H₆⁵⁺ as a stretched octahedron: a lower bound from the local energy, built term by term

An electron moves around these fixed nuclei, with positions (x, y, z) in bohr:
  1: charge 1 at (3.54, 0, 0)
  2: charge 1 at (0, 3.54, 0)
  3: charge 1 at (−3.54, 0, 0)
  4: charge 1 at (0, −3.54, 0)
  5: charge 1 at (0, 0, 5.5)
  6: charge 1 at (0, 0, −5.5)
E is the ground-state energy. In atomic units, without the constant repulsion between the nuclei, H = −∇²/2 + V, where V is the sum over the nuclei of −(charge)/(distance from the nucleus). Write Δ for ∇².
A variational calculation with many Gaussians gives E ≈ −1.42620 (computed). The task is to prove a lower bound without a basis set.

Terms that are alike share a coefficient, and are written as sums:
  Σ is over all the nuclei
  Σ_A is over nuclei 1, 2, 3 and 4
  Σ_B is over nuclei 5 and 6
  Σ_K is over the pairs (1, 2), (1, 4), (2, 3) and (3, 4), 5.0 apart
  Σ_L is over the pairs (1, 5), (1, 6), (2, 5), (2, 6), (3, 5), (3, 6), (4, 5) and (4, 6), 6.5 apart
  Σ_M is over the pairs (1, 3) and (2, 4), 7.1 apart
  Σ_U is over the triples (1, 2, 5), (1, 2, 6), (1, 4, 5), (1, 4, 6), (2, 3, 5), (2, 3, 6), (3, 4, 5) and (3, 4, 6)
Inside a sum, a, b and d are the electron's distances from the first, second and third nucleus. So |∇a| = 1 and Δa = 2/a, and c = ∇a·∇b is the cosine of the angle between the directions to the two nuclei. Also r² = x² + y² + z².

The local energy of φ = exp(−S) is
  W = Hφ/φ = V + ΔS/2 − |∇S|²/2.
For any state ψ, integration by parts gives ⟨ψ|H − W|ψ⟩ = ∫|∇ψ − ψ∇φ/φ|²/2 ≥ 0, so E ≥ inf W (Barta's inequality). Here S must be finite inside the region. It may have cusps, but no kink across a surface, which would add a delta function to W. W is concave in the coefficients of S, so optimizing them is a convex problem with one constraint for each configuration, and only a few constraints are active. Adding a multiple of f to S changes W at the rate Δf/2 − ∇S·∇f. It can raise the best bound by at most its coefficient times the sum of these rates, weighted by the active constraints' Lagrange multipliers. Limits are for ε → 0⁺. Where W diverges, the constraint is that its leading coefficient is not negative, and the rates are those of that coefficient. The rates use the printed coefficients. Multipliers and optimized values are only computed. The multipliers add up to 1, apart from those where W diverges, and negligible ones are left out. “Proved” means that W ≥ the bound was verified for all configurations by interval arithmetic on boxes, with 1/r as a coordinate far away, and with each pole bounded through its coefficient. Proved bounds are rounded down, and the gaps and their percentages come from the bounds and E as printed.

Start with S = α Σ_A(a) + β Σ_B(a), a product of orbitals on all the nuclei. W's poles at the nuclei must not be negative, so α ≥ 1 and β ≥ 1. But far away all the ∇a are parallel, so |∇S|² tends to at least 36, and the best bound is only −18. S needs each cusp only near its own nucleus.

Each new term comes from a scan of simple ones, with additive constants sized from the variational calculation. Every candidate in turn is added, with all the coefficients roughly optimized, and one is picked by how close its bound comes to the computed E, with a penalty for a long formula. The other candidates shown are sampled afterwards, favouring those that gain, but leaving out any that beat it or nearly tie. Pairs of the candidates shown are tried too, though some may be skipped. A pair is kept only if it looks clearly better than those tried that include the term picked and have no tiny coefficient. The search also tries dropping a term that it added earlier. These tries are reported only when they are adopted.

Round 1. About 150 candidates are tried for a term γf, including these:
  f = x²y²/(3 + r²)², Δf = 2x²/(3 + r²)² + 2y²/(3 + r²)² − 44x²y²/(3 + r²)³ + 24r²x²y²/(3 + r²)⁴.
  f = Σ_B(ln(2 + a)), Δf = Σ_B(2/(a(2 + a)) − 1/(2 + a)²).
  f = x²y²/(1 + r²)², Δf = 2x²/(1 + r²)² + 2y²/(1 + r²)² − 44x²y²/(1 + r²)³ + 24r²x²y²/(1 + r²)⁴.
  f = ln(2 Σ_A(exp(−0.5a)) + Σ_B(exp(−0.5a))).
With all the coefficients optimized again:
  f | best γ | bound
  x²y²/(3 + r²)² | no gain (meaning under about 1% of what is left to gain)
  Σ_B(ln(2 + a)) | 10 | −3.10
  x²y²/(1 + r²)² | no gain
  ln(2 Σ_A(exp(−0.5a)) + Σ_B(exp(−0.5a))) | −2.6 | −1.47
Keep ln(2 Σ_A(exp(−0.5a)) + Σ_B(exp(−0.5a))), so that S = α Σ_A(a) + β Σ_B(a) + γ ln(2 Σ_A(exp(−0.5a)) + Σ_B(exp(−0.5a))).
With γ = −2.6, β = 0.007 and α = −0.008, E ≥ −1.47 is proved, which leaves a gap of 0.044 to the computed E.
At the optimum, the active constraints are:
  (1) (0, 0, 0.5), 3.6 from nuclei 1, 2, 3 and 4: multiplier 0.58
  (2) (0, 3.95, 0.72), 0.83 from nucleus 2: multiplier 0.42
  (3) (ε, 0, 5.5), on nucleus 5: εW → β − 0.382γ − 1 (to three digits), multiplier 0.034

Round 2. About 140 candidates are tried for a term δf, including these:
  f = Σ_U(abd/(a + b + d)²).
  f = Σ_U(abd/(a + b + d)³).
  f = Σ_A(ln(10 + a²)), Δf = Σ_A(6/(10 + a²) − 4a²/(10 + a²)²).
  f = Σ_K(1/(a² + b²)), Δf = Σ_K(−12/(a² + b²)² + 8a²/(a² + b²)³ + 8b²/(a² + b²)³ + 16abc/(a² + b²)³).
  f = Σ_M(ab/(a + b)), Δf = Σ_M(2a/(b(a + b)) + 2b/(a(a + b)) + 2c/(a + b) − 2a(2 + c)/(a + b)² − 2b(2 + c)/(a + b)² + 4ab(1 + c)/(a + b)³).
  f = ln(Σ(exp(−2a))), for which, with m for the sum, ∇m = Σ((−2 exp(−2a))∇a), Δm = Σ((4 − 4/a) exp(−2a)) and Δf = Δm/m − |∇m|²/m².
With all the coefficients optimized again:
  f | rates at (1), (2), (3) | weighted sum | best δ | bound
  Σ_U(abd/(a + b + d)²) | 0.029, −0.27, 1.0 | −0.063 | −0.25 | −1.457
  Σ_U(abd/(a + b + d)³) | −0.014, −0.0089, 0.076 | −0.0093 | −1.7 | −1.456
  Σ_A(ln(10 + a²)) | 0.31, −0.34, 0 | 0.037 | 0.32 | −1.463
  Σ_K(1/(a² + b²)) | −0.010, 0.022, 0 | 0.0034 | 0.51 | −1.468
  Σ_M(ab/(a + b)) | −0.013, −0.28, 0 | −0.13 | −0.37 | −1.451
  ln(Σ(exp(−2a))) | 1.4, −0.18, −2.0 | 0.67 | 0.0095 | −1.466
Keep Σ_M(ab/(a + b)), so that S = α Σ_A(a) + β Σ_B(a) + γ ln(2 Σ_A(exp(−0.5a)) + Σ_B(exp(−0.5a))) + δ Σ_M(ab/(a + b)).
With δ = −0.36, γ = −3.3, β = −0.02 and α = 0.028, E ≥ −1.452 is proved, which leaves a gap of 0.026.
At the optimum, the active constraints are:
  (1) (0.68, 3.38, 0.79), 1.1 from nucleus 2: multiplier 0.78
  (2) (3.41, 0.85, 0.02), 0.86 from nucleus 1: multiplier 0.22
  (3) (3.54 + ε, 0, 0), on nucleus 1: εW → α − 0.406γ + δ − 1 (to three digits), multiplier 0.031

Round 3. About 140 candidates are tried for a term ηf, including these:
  f = Σ_M(1/(10 + ab)), Δf = Σ_M(−2a/(b(10 + ab)²) − 2b/(a(10 + ab)²) − 2c/(10 + ab)² + 2a²/(10 + ab)³ + 2b²/(10 + ab)³ + 4abc/(10 + ab)³).
  f = Σ_L((a − b)⁴), Δf = Σ_L(8(a − b)³/a − 8(a − b)³/b + 24(1 − c)(a − b)²).
  f = Σ_B(a²/(5 + a)), Δf = Σ_B(6/(5 + a) − 6a/(5 + a)² + 2a²/(5 + a)³).
  f = Σ_L(ab/(0.5 + a + b)), Δf = Σ_L(2a/(b(0.5 + a + b)) + 2b/(a(0.5 + a + b)) + 2c/(0.5 + a + b) − 2a(2 + c)/(0.5 + a + b)² − 2b(2 + c)/(0.5 + a + b)² + 4ab(1 + c)/(0.5 + a + b)³).
  f = Σ_K(ab/(a + b)), Δf = Σ_K(2a/(b(a + b)) + 2b/(a(a + b)) + 2c/(a + b) − 2a(2 + c)/(a + b)² − 2b(2 + c)/(a + b)² + 4ab(1 + c)/(a + b)³).
  f = Σ_L(ab/(2 + a + b)), Δf = Σ_L(2a/(b(2 + a + b)) + 2b/(a(2 + a + b)) + 2c/(2 + a + b) − 2a(2 + c)/(2 + a + b)² − 2b(2 + c)/(2 + a + b)² + 4ab(1 + c)/(2 + a + b)³).
  f = Σ_L(a/(5 + b)), Δf = Σ_L(2/(a(5 + b)) − 2a/(b(5 + b)²) − 2c/(5 + b)² + 2a/(5 + b)³).
With all the coefficients optimized again:
  f | rates at (1), (2), (3) | weighted sum | best η | bound
  Σ_M(1/(10 + ab)) | 0.010, 0.0052, −0.071 | 0.0067 | 0.40 | −1.4482
  Σ_L((a − b)⁴) | 270, 360, −2200 | 220 | 0.000013 | −1.4481
  Σ_B(a²/(5 + a)) | 0.021, 0.0051, 0 | 0.018 | 0.38 | −1.4461
  Σ_L(ab/(0.5 + a + b)) | −0.21, 0.17, 1.9 | −0.068 | −0.10 | −1.4439
  Σ_K(ab/(a + b)) | −0.24, 0.15, 2.0 | −0.092 | −0.035 | −1.4478
  Σ_L(ab/(2 + a + b)) | −0.16, 0.17, 1.5 | −0.041 | −0.14 | −1.4447
  Σ_L(a/(5 + b)) | −0.037, 0.063, 0.17 | −0.0097 | −0.27 | −1.4479
Keep Σ_L(ab/(0.5 + a + b)), so that S = α Σ_A(a) + β Σ_B(a) + γ ln(2 Σ_A(exp(−0.5a)) + Σ_B(exp(−0.5a))) + δ Σ_M(ab/(a + b)) + η Σ_L(ab/(0.5 + a + b)).
With η = −0.1, δ = −0.2, γ = −3.35, β = 0.12 and α = 0.025, E ≥ −1.4445 is proved, which leaves a gap of 0.018.
The search went further, but those steps are left out, as each gained little or was not proved.

In all, S = 0.025 Σ_A(a) + 0.12 Σ_B(a) − 3.35 ln(2 Σ_A(exp(−0.5a)) + Σ_B(exp(−0.5a))) − 0.2 Σ_M(ab/(a + b)) − 0.1 Σ_L(ab/(0.5 + a + b))
gives E ≥ −1.4445. The gap is 1.3% of the binding energy, −E.